The scattering parameter of the triangular potential in the d wave, bounded by its Born series

In the continuum in three dimensions, H = −∇² + g v(r) (ħ = 1, mass ½), with v(r) = 1 − r for r < 1 and v = 0 beyond. At zero energy and ℓ = 2 the radial function R approaches r² − a/r³. How tightly do N Born terms confine a at g = −58 and g = 200, and what changes with ℓ = 3?

Bounds are rounded outwards (lower ones down, upper ones up), as is the limit on the eigenvalues x, but coefficients in formulas go to the nearest. Percentages, except shares of μ, come from the printed numbers.

Expand R/r² = Σ(−g)ⁿfₙ from the free solution f₀ = 1. Later orders are bounded and solve −fₙ₊₁″ − 6fₙ₊₁′/r = v fₙ with fₙ₊₁′(1) = −5fₙ₊₁(1). Then a = m₀g − m₁g² + m₂g³ − …, with mₙ = fₙ₊₁(1).

v f₀ = 1 − r
f₁ = 1/30 − r²/14 + r³/24
m₀ = 1/280 ≈ 0.003571429
v f₁ = 1/30 − r/30 − r²/14 + 19r³/168 − r⁴/24
f₂ = 17/25200 − r²/420 + r³/720 + r⁴/504 − 19r⁵/8400 + r⁶/1584
m₁ = 1/27720 ≈ 0.00003607504
v f₂ = 17/25200 − 17r/25200 − r²/420 + 19r³/5040 + r⁴/1680 − 107r⁵/25200 + 401r⁶/138600 − r⁷/1584
f₃ = 3863/349272000 − 17r²/352800 + 17r³/604800 + r⁴/15120 − 19r⁵/252000 − r⁶/110880 + 107r⁷/2116800 − 401r⁸/14414400 + r⁹/199584
m₂ = 1343/3027024000 ≈ 4.436701×10⁻⁷
m₃ ≈ 5.804321×10⁻⁹, m₄ ≈ 7.768233×10⁻¹¹, m₅ ≈ 1.049074×10⁻¹², m₆ ≈ 1.422001×10⁻¹⁴

These are moments of a positive measure μ on the eigenvalues x of the Birman–Schwinger kernel K = √v (−∇²)⁻¹ √v, and a = ∫ g dμ/(1 + gx). Here Tr K = 1/30 ≈ 0.033333 and Tr K² = 1/4200 ≈ 0.00023810, which exceeds each x², so 0 < x < 1/64. For g > −64, Jensen's inequality for dμ shows that (g/280)/(1 + g/99) is below a for repulsion and above it for attraction. For x dμ it gives a ≤ g/280 − (g²/27720)/(1 + 1343g/109200). For (1 − 64x)dμ, whose mean is (m₁ − 64m₂)/(m₀ − 64m₁) = 1453/238875, it gives a ≥ 0.00206748g/(1 + 1453g/238875) + 0.00150395g/(1 + g/64). With m₀m₂ − m₁² ≈ 2.8313×10⁻¹⁰, m₀m₃ − m₁m₂ ≈ 4.7243×10⁻¹² and m₁m₃ − m₂² ≈ 1.2548×10⁻¹⁴, the two-point Gauss rule sharpens the first formula to (g/280 + 0.0000235182g²)/(1 + 0.0166861g + 0.0000443190g²). Decimals are shown rounded, while these formulas, the Born sums and the bounds use unrounded ones. The tables use such rules for N moments, fixing nodes at the ends of the range as needed (Radau, Lobatto), and gaps are relative to a as found by direct integration.

At g = −58 the sector has no bound state, since 58 < 64:
N | Born sum | lower | upper | gap
1 | −0.2071 | −2.21 | −0.207 | 278%
2 | −0.3285 | −1.502 | −0.500 | 139%
3 | −0.4151 | −1.116 | −0.630 | 68%
4 | −0.4807 | −0.953 | −0.706 | 34%
5 | −0.5317 | −0.790 | −0.7175 | 10%
6 | −0.5717 | −0.736 | −0.71962 | 2.3%
7 | −0.6031 | −0.7211 | −0.719774 | 0.18%
Direct integration (uncertified) gives −0.719790, so the four-term sum misses by 33% and the Gauss rule by 1.9%.

At g = 200 the series diverges, its radius being below m₀/m₁ ≈ 99.00:
N | Born sum | lower | upper | gap
1 | 0.7143 | 0.173 | 0.715 | 198%
2 | −0.7287 | 0.236 | 0.365 | 47%
3 | 2.821 | 0.259 | 0.298 | 14%
4 | −6.466 | 0.2708 | 0.284 | 4.8%
5 | 18.39 | 0.2719 | 0.27452 | 0.96%
6 | −48.75 | 0.27346 | 0.27415 | 0.25%
7 | 133.3 | 0.273502 | 0.273593 | 0.033%
Direct integration (uncertified) gives 0.273569, so the upper bound has 79% of the slack at N = 4.

With ℓ = 3, R approaches r³ − a/r⁴, R/r³ = Σ(−g)ⁿfₙ, f₀ = 1 and −fₙ₊₁″ − 8fₙ₊₁′/r = v fₙ with fₙ₊₁′(1) = −7fₙ₊₁(1):
v f₀ = 1 − r
f₁ = 1/42 − r²/18 + r³/30
m₀ = 1/630 ≈ 0.001587302
v f₁ = 1/42 − r/42 − r²/18 + 4r³/45 − r⁴/30
f₂ = 29/88200 − r²/756 + r³/1260 + r⁴/792 − r⁵/675 + r⁶/2340
m₁ = 31/3783780 ≈ 8.192865×10⁻⁶
m₂ = 1741/31783752000, m₃ ≈ 4.019203×10⁻¹⁰
Now Tr K = 1/42 ≈ 0.023810 and Tr K² = 1/11025 ≈ 0.000090703, so 0 < x < 1/104. For g > −104, 0.00113652g/(1 + 9917g/2921100) + (901g/1998755)/(1 + g/104) ≤ a ≤ g/630 − (31g²/3783780)/(1 + 1741g/260400). At g = −58 that is −0.1412 ≤ a ≤ −0.1370, around the integrated −0.13854, a gap of 3.0% instead of 68%. The Gauss rule (g/630 + 6.95602×10⁻⁶ g²)/(1 + 0.00954380g + 0.0000147512g²) gives a ≤ −0.13841. Numerically, the largest x is 1/126.5 instead of 1/73.57, and its share of μ 48% instead of 63%.